From D towards DQG, one inequality at a time: SH, (5e, 4o)

The bond length is set to 1.35 Å. H is the Coulomb Hamiltonian of 5 electrons in the 4 natural orbitals of a ²B₁ CASSCF/cc-pVDZ solution, with 6 inner orbitals (4 a₁, 1 b₁, 1 b₂) kept full. This finite model is defined by its integrals in double precision, and its lower bounds say nothing about the continuum.

Orbitals (C2v labels; main atomic weights):
1 (b₂): S 3pπ
2 (a₁): σ; S 3p 57%, H 1s 41%
3 (b₁): S 3pπ
4 (a₁): σ*; H 1s 51%, S 3p 38%

The determinant Φ with occupations |2210⟩ and unpaired spins up lies at −398.0844 hartree. E is H's lowest doublet eigenvalue, in millihartree (mEh) from there, and −E will be called the correlation energy. Starting from the D lower bound, how much does each short violated inequality of type Q or G buy?

Energy bounds are rounded outwards (lower ones down, upper ones up). The gaps and percentages that follow come from the printed numbers, and are rounded up where marked ≤.

⟨H⟩ is linear in the one- and two-electron density matrices (the moments), so its minimum under conditions that every state obeys is a lower bound, here certified in interval arithmetic. The minimizing moments are called the optimum. With annihilators a, occupations n = a†a and their total N, ⟨B†B⟩ ≥ 0 for any linear combination B of monomials aa (D), a†a† (Q) or a†a (G). With S_z = S = 1/2, the sum rules are ⟨X(N↑ − 3)⟩ = ⟨X(N↓ − 2)⟩ = ⟨XS₊⟩ = 0 for X = 1 or a†a.

Full CI (5 ²B₁ functions) gives a state Ψ with the leading weights |2210⟩ 0.986, |2012⟩ 0.012, |2111⟩ 0.0013, |0212⟩ 0.00027 and occupations 1.999, 1.975, 1.000, 0.026. Ψ proves E ≤ −17.2014 and is numerically exact, so a lower bound's gap to that is its own slack. D gives E ≥ −468.3, a gap of 2622% of the correlation energy, and DQG gives E ≥ −17.2015 (≤ 0.00059%, in 0.1 s). Each step below finds a few monomials that expose a violation in the last optimum, imposes the condition on all their combinations (a small block of its matrix), and minimizes again. Progress is given as a share of the way from D to DQG. Moments are uncertified, and those of the D optimum include the occupations 0.003, 2.396, 2.497, 0.104.

Step 1. The optimum violates G on orbitals 2 [σ] and 3 [S 3pπ]. For B = a†₂↑a₃↓, B†B = (1−n₂↑)n₃↓ = n₃↓ − n₂↑n₃↓ has the rounded mean 0.000 in Ψ, but −1.894 in that optimum. Then E ≥ −466.8, up by 1.5, and 0.3% of the way.

Step 2. The optimum violates G on orbitals 1 [S 3pπ] and 2 [σ]. For B = a†₂↑a₁↓, B†B = n₁↓(1−n₂↑) = n₁↓ − n₁↓n₂↑ has the mean 0.012 in Ψ, but −1.901 in that optimum. Then E ≥ −158.8, up by 308.0, and 69% of the way.

Step 3. The optimum violates G on orbitals 1 [S 3pπ] and 2 [σ]. Take B₁ = a†₁↑a₂↓ and B₂ = a†₂↑a₁↓.
rounded mean of | Ψ | after step 2
B₁†B₁ = (1−n₁↑)n₂↓ = n₂↓ − n₁↑n₂↓ | 0.000 | 0.279
B₂†B₂ = n₁↓(1−n₂↑) = n₁↓ − n₁↓n₂↑ | 0.012 | 0.000
B₁†B₂ = a†₂↓a₁↑a†₂↑a₁↓ = −a†₂↑a†₂↓a₁↓a₁↑ | −0.002 | 1.711
For B = B₁ − B₂, the last column gives ⟨B†B⟩ = 0.279 + 0.000 − 2×1.711 = −3.143, against 0.016 in Ψ. Then E ≥ −154.2, up by 4.6, and 70% of the way.

Step 4. The optimum violates G on orbitals 2 [σ] and 3 [S 3pπ]. Take B₁ = a†₂↓a₃↓ and B₂ = a†₃↑a₂↑.
rounded mean of | Ψ | after step 3
B₁†B₁ = (1−n₂↓)n₃↓ = n₃↓ − n₂↓n₃↓ | 0.001 | 0.024
B₂†B₂ = n₂↑(1−n₃↑) = n₂↑ − n₂↑n₃↑ | 0.001 | −0.265
B₁†B₂ = a†₃↓a₂↓a†₃↑a₂↑ = a†₃↑a†₃↓a₂↓a₂↑ | 0.000 | −1.108
The last column's −0.265 for B₂ is already impossible, and the cross term makes it worse. For B = B₁ + B₂, ⟨B†B⟩ = 0.024 − 0.265 − 2×1.108 = −2.457, against 0.002 in Ψ. Then E ≥ −139.3, up by 14.9, and 73% of the way.

Step 5. The optimum violates G on orbitals 1 [S 3pπ] and 2 [σ]. For B = a†₂↑a₁↑, B†B = n₁↑(1−n₂↑) = n₁↑ − n₁↑n₂↑ has the mean 0.012 in Ψ, but −1.106 in that optimum. Then E ≥ −127.3, up by 12.0, and 76% of the way.

Step 6. The optimum violates G on orbitals 2 [σ] and 3 [S 3pπ]. For B = a†₂↓a₃↑, B†B = (1−n₂↓)n₃↑ = n₃↑ − n₂↓n₃↑ has the mean 0.012 in Ψ, but −0.532 in that optimum. Then E ≥ −123.6, up by 3.7, and 76% of the way.

Step 7. The optimum violates Q on orbital 1 [S 3pπ]. For B = a†₁↑a†₁↓, B†B = (1−n₁↑)(1−n₁↓) = 1 − n₁↑ − n₁↓ + n₁↑n₁↓ has the rounded mean 0.000 in Ψ, but −0.410 in that optimum. Then E ≥ −123.6, with no visible gain.

Step 8. The optimum violates G on orbitals 1, 3 [S 3pπ]. Take B₁ = a†₁↑a₃↓ and B₂ = a†₃↑a₁↓.
rounded mean of | Ψ | after step 7
B₁†B₁ = (1−n₁↑)n₃↓ = n₃↓ − n₁↑n₃↓ | 0.000 | 0.014
B₂†B₂ = n₁↓(1−n₃↑) = n₁↓ − n₁↓n₃↑ | 0.001 | 0.002
B₁†B₂ = a†₃↓a₁↑a†₃↑a₁↓ = −a†₃↑a†₃↓a₁↓a₁↑ | 0.000 | 0.412
In the last column the cross term's size exceeds the Cauchy–Schwarz limit √(0.014×0.002) = 0.005. For B = B₁ − B₂, ⟨B†B⟩ = 0.014 + 0.002 − 2×0.412 = −0.808, against 0.001 in Ψ. Then E ≥ −105.5, up by 18.1, and 80% of the way.

Step 9. The optimum violates G on orbitals 2 [σ] and 4 [σ*]. Take B₁ = a†₂↑a₄↓ and B₂ = a†₂↑a₂↓.
rounded mean of | Ψ | after step 8
B₁†B₁ = (1−n₂↑)n₄↓ = n₄↓ − n₂↑n₄↓ | 0.012 | 0.021
B₂†B₂ = (1−n₂↑)n₂↓ = n₂↓ − n₂↑n₂↓ | 0.000 | −0.042
B₁†B₂ = (1 − n₂↑)a†₄↓a₂↓ | −0.002 | −0.380
The last column's −0.042 for B₂ is already impossible, and the cross term makes it worse. For B = B₁ + B₂, ⟨B†B⟩ = 0.021 − 0.042 − 2×0.380 = −0.781, against 0.008 in Ψ. Then E ≥ −75.3, up by 30.2, and 87% of the way.

Step 10. The optimum violates Q on orbitals 2 [σ] and 4 [σ*]. Take B₁ = a†₂↑a†₂↓ and B₂ = a†₂↓a†₄↑.
rounded mean of | Ψ | after step 9
B₁†B₁ = (1−n₂↑)(1−n₂↓) = 1 − n₂↑ − n₂↓ + n₂↑n₂↓ | 0.012 | −0.010
B₂†B₂ = (1−n₂↓)(1−n₄↑) = 1 − n₂↓ − n₄↑ + n₂↓n₄↑ | 0.000 | −0.095
B₁†B₂ = (1 − n₂↓)a†₄↑a₂↑ | 0.002 | −0.272
The last column's −0.095 for B₂ is already impossible, and the cross term makes it worse. For B = B₁ + B₂, ⟨B†B⟩ = −0.010 − 0.095 − 2×0.272 = −0.649, against 0.016 in Ψ. Then E ≥ −42.7, up by 32.6, and 94% of the way.

Some later steps, taken in the same way:
step | type | the block's lowest eigenvalue | E ≥ | of the way | gap over −E
15 | Q | −0.057 | −39.8 | 95% | 131%
20 | Q | −0.010 | −22.8 | 99% | 33%
30 | G | −0.0022 | −17.7 | 99.9% | 2.9%
40 | G | −0.00019 | −17.3 | 99.98% | 0.57%

At step 10, withdrawing the block of step 1, 2, 3, 4, 5, 6, 7, 8, 9 or 10 would cost 4.5, under 0.1, 22.9, 18.8, 0.1, 0.1, under 0.1, 21.6, 38.1 or 32.6 mEh. After step 40, the whole matrices still have an eigenvalue of −0.00017 in Q and −0.00035 in G.